Boundary terms in a cluster bound for the two-orbital Kanamori model on a chain with triangles and two sites per cell at n = 5/2

Spin-½ electrons move on an infinite one-dimensional lattice with sites A and B in each cell. Each site i also has a second orbital, labelled i′. Each cell's bonds, with the far end's cell offset in brackets, are of three types:
  α: A–B
  β: A–B(1), B–A(1)
  γ: B–B(1)
Coordination numbers are 3 for A, and 5 for B.

  H = Σ_bonds [−t T_ij − t′ T_i′j′] + Σ_sites [U d_i + U₂ d_i′ + U′ n_i n_i′ − J_H(2 S_i·S_i′ + (1/2) n_i n_i′ − P_ii′)],

with T_ij = Σ_σ (c†_iσ c_jσ + h.c.), n_i = n_i↑ + n_i↓, d_i = n_i↑ n_i↓, S_i the spin at i and P_ij = c†_i↑ c†_i↓ c_j↓ c_j↑ + h.c. Here t = 1, t′ = 0.2, U = 2, U₂ = 2, U′ = 1.6 and J_H = 0.2. There are n = 5/2 electrons per site, or 5 per cell, and e is the ground-state energy per site.

Take the cluster A0 B0 B1, with sites numbered 1 to 3 in that order. Sites are named by position, so B1 is site B of cell 1. Which equalities between the means of equivalent operators raise its lower bound on e most, starting from equal weights?

Bounds are rounded outwards (lower ones down, upper ones up). Gaps and percentages come from the printed numbers.

Averaging a ground state over the lattice's symmetries keeps its energy and gives equivalent terms equal means. So if a cluster operator h has the same total coefficient, for each type of term, as one cell of H − μ Σ (n_i + n_i′), then 2e − 5μ = ⟨h⟩, which is at least the lowest level λ of h over all sectors of particle number and Sᶻ. Each bound has its own best μ, and a cluster's means refer to a mixture of the lowest states of h with the right density. The cluster has the bonds α 12, β 13, γ 23. Equal weights give
  h = −(T_12 + T_23) − 0.2(T_1′2′ + T_2′3′) − 2 T_13 − 0.4 T_1′3′ + 2(d_1 + d_1′) + 1.5 n_1 n_1′ − 0.4 S_1·S_1′ + 0.2 P_11′ + (d_2 + d_2′ + d_3 + d_3′) + 0.75(n_2 n_2′ + n_3 n_3′) − 0.2(S_2·S_2′ + S_3·S_3′) + 0.1(P_22′ + P_33′) − μ[(n_1 + n_1′) + 0.5(n_2 + n_2′ + n_3 + n_3′)],
and e ≥ 0.8222 at μ ≈ 3.87. The largest sector has 400 states. Some of the means that should agree are (uncertified)
  d_2 0.033, d_3 0.136;
  d_2′ 0.993, d_3′ 0.615;
  n_2 n_2′ 0.794, n_3 n_3′ 1.237;
  P_22′ −0.093, P_33′ −0.013;
  n_2 0.405, n_3 0.790;
  n_2′ 1.989, n_3′ 1.615.

Upper bounds come from trial states. Uncorrelated sites, filled at random so as to minimize just the on-site terms, have energy 3.2. A Hartree–Fock state in a doubled cell (local spins up to 0.47 per orbital, hardly any net spin) gives e ≤ 1.8782. Matrix-product states of bond dimension 16, 40 and 100 give e ≤ 1.9162, 1.8655 and 1.8322. A gap is the distance from a lower bound to 1.8322, relative to the energy 3.2 − 1.8322 = 1.3678 gained over the uncorrelated sites.

If operators F and G are equivalent in the lattice, a multiple of F − G may be added to h, and the best one forces ⟨F⟩ = ⟨G⟩. We write R_kij = c†_k↑ c†_k↓ (c_i↓ c_j↑ + c_j↓ c_i↑) + h.c. For the five types of operator whose means disagree most, among simple ones on up to three orbitals, imposing just the most violated relation gives
  n_2′ n_3 n_3′ − n_2 n_2′ n_3′, with mean 1.160: e ≥ 0.8777;
  n_2′ n_3 − n_2 n_3′, with mean 0.908: e ≥ 0.8828;
  n_3 d_2′ − n_2 d_3′, with mean 0.527: e ≥ 0.8817;
  n_3 n_3′ − n_2 n_2′, with mean 0.443: e ≥ 0.8488;
  d_2′ T_23 − d_3′ T_23, with mean 0.438: e ≥ 0.8579.
Each step below makes such trials and keeps the best, reoptimizing all coefficients. An arrow is a translation, and ~ another symmetry.
step | F | G | their sites | ⟨F⟩, ⟨G⟩ before | both after | lower bound | its rise as a share of the starting gap
1 | n_2′ n_3 | n_2 n_3′ | B0 B1 ~ B0 B1 | 1.570, 0.662 | 1.209 | 0.8828 | 6.0%
2 | n_2 n_3 n_3′ | n_2 n_2′ n_3 | B0 B1 ~ B0 B1 | 0.591, 0.490 | 0.492 | 0.8927 | 1.0%
3 | d_2′ T_23 | d_3′ T_23 | B0 B1 ~ B1 B0 | 0.949, 0.794 | 0.878 | 0.8985 | 0.6%
4 | n_2 T_2′3′ | n_3 T_2′3′ | B0 B1 ~ B1 B0 | 0.081, 0.015 | −0.075 | 0.9025 | 0.4%
5 | n_2′ n_3 n_3′ | n_2 n_2′ n_3′ | B0 B1 ~ B0 B1 | 2.100, 2.034 | 2.097 | 0.9040 | 0.1%
6 | n_3′ d_3 | n_2′ d_2 | B1 → B0 | 0.136, 0.123 | 0.131 | 0.9046 | 0.1%
7 | d_2′ | d_3′ | B0 → B1 | 0.900, 0.891 | 0.890 | 0.9054 | 0.1%
8 | R_3′23 | R_2′23 | B1 B0 ~ B0 B1 | 0.064, 0.037 | 0.046 | 0.9055 | 0.01%

At step 2 the largest mismatch, 0.205 between n_2′ n_3 n_3′ and n_2 n_2′ n_3′, would have gained 0.0044, against 0.0099 for the one kept. Steps 1, 2, 3, 4, 5, 6 and 8 bring in operators that h did not contain. Rounded to three decimals, the final certificate, at μ = 3.659, adds to h
  −0.103(n_2′ n_3 − n_2 n_3′) + 0.253(n_2 n_3 n_3′ − n_2 n_2′ n_3) + 0.004(d_2′ T_23 − d_3′ T_23) + 0.208(n_2 T_2′3′ − n_3 T_2′3′) + 0.172(n_2′ n_3 n_3′ − n_2 n_2′ n_3′) + 0.201(n_3′ d_3 − n_2′ d_2) + 0.358(d_2′ − d_3′) + 0.022(R_3′23 − R_2′23).
With 0, 1, 2, … electrons the lowest levels are about 0.00, −5.47, −10.27, −12.81, −14.79, −15.95, −16.437, −16.484, −16.484, −16.13, −15.44, −12.72, −9.27. The proved minimum gives e ≥ [−16.4844 + 3.659 × 5]/2 = 0.9053. A separate certificate, not shown, has less rounded coefficients, and its own minimum over all particle numbers gives 0.9055.

Optimizing the weights of H's terms imposes 7 relations and gives 0.9047. Whole families (on any orbitals, primed or not), with X_ij = Σ_σ (c†_iσ c_jσ + h.c.) n_i,−σ, Y_ij = Σ_σ (c†_iσ c_jσ + h.c.)(n_i,−σ − n_j,−σ)² and S_ij = ½ c†_i σ c_j + h.c. (σ being the Pauli matrices), add to that:
family | more relations | lower bound | share of that gap closed
+ n_k T_ij | 6 | 0.9055 | 0.1%
+ d_k T_ij | 6 | 0.9052 | 0.1%
+ the families on up to two orbitals together | 21 | 0.9049 | 0.02%
+ the families on up to three orbitals together | 59 | 0.9057 | 0.1%
The single families' largest mismatches at the optimized weights are n_2 T_2′3′ −0.097 against n_3 T_2′3′ −0.121; d_2 T_2′3′ −0.010 against d_3 T_2′3′ −0.017.
The families n_i d_j, n_k n_i n_j, n_k S_i·S_j, d_k S_i·S_j, S_k·S_ij, R_kij, n_i n_j, P_ij, d_i d_j, X_ij, T_ij, S_i·S_j and Y_ij, with 47 relations in all, gain next to nothing alone and have no row. The last row took 8 s from a warm start, and the eight chosen relations reach 99.8% of its gain over their starting point.

The gap 0.9265 of the best bound splits among the terms of H by the difference of their uncertified means:
term | coefficient per site | mean in the bound | in the best trial state | part of the gap
d_i on A | 1 | 0.1410 | 0.4003 | 0.259
d_i′ on A | 1 | 0.6919 | 0.1154 | −0.577
n_i n_i′ on A | 0.75 | 1.3273 | 1.4355 | 0.081
d_i on B | 1 | 0.0724 | 0.0939 | 0.022
n_i n_i′ on B | 0.75 | 1.1062 | 1.2536 | 0.111
T_ij on α bonds | −0.5 | 1.3561 | 0.8570 | 0.250
T_ij on β bonds | −1 | 1.3664 | 0.8136 | 0.553
T_ij on γ bonds | −0.5 | 1.1701 | 0.6633 | 0.253
Eight smaller terms, not listed, make up −0.025.

Result: 0.9057 ≤ e ≤ 1.8322, a gap of 68%. The lower bound comes from adding the families on up to three orbitals together, by a separate certificate that is not shown. The best mean-field energy found, 1.8782, is too high by 0.0460 to 0.9725.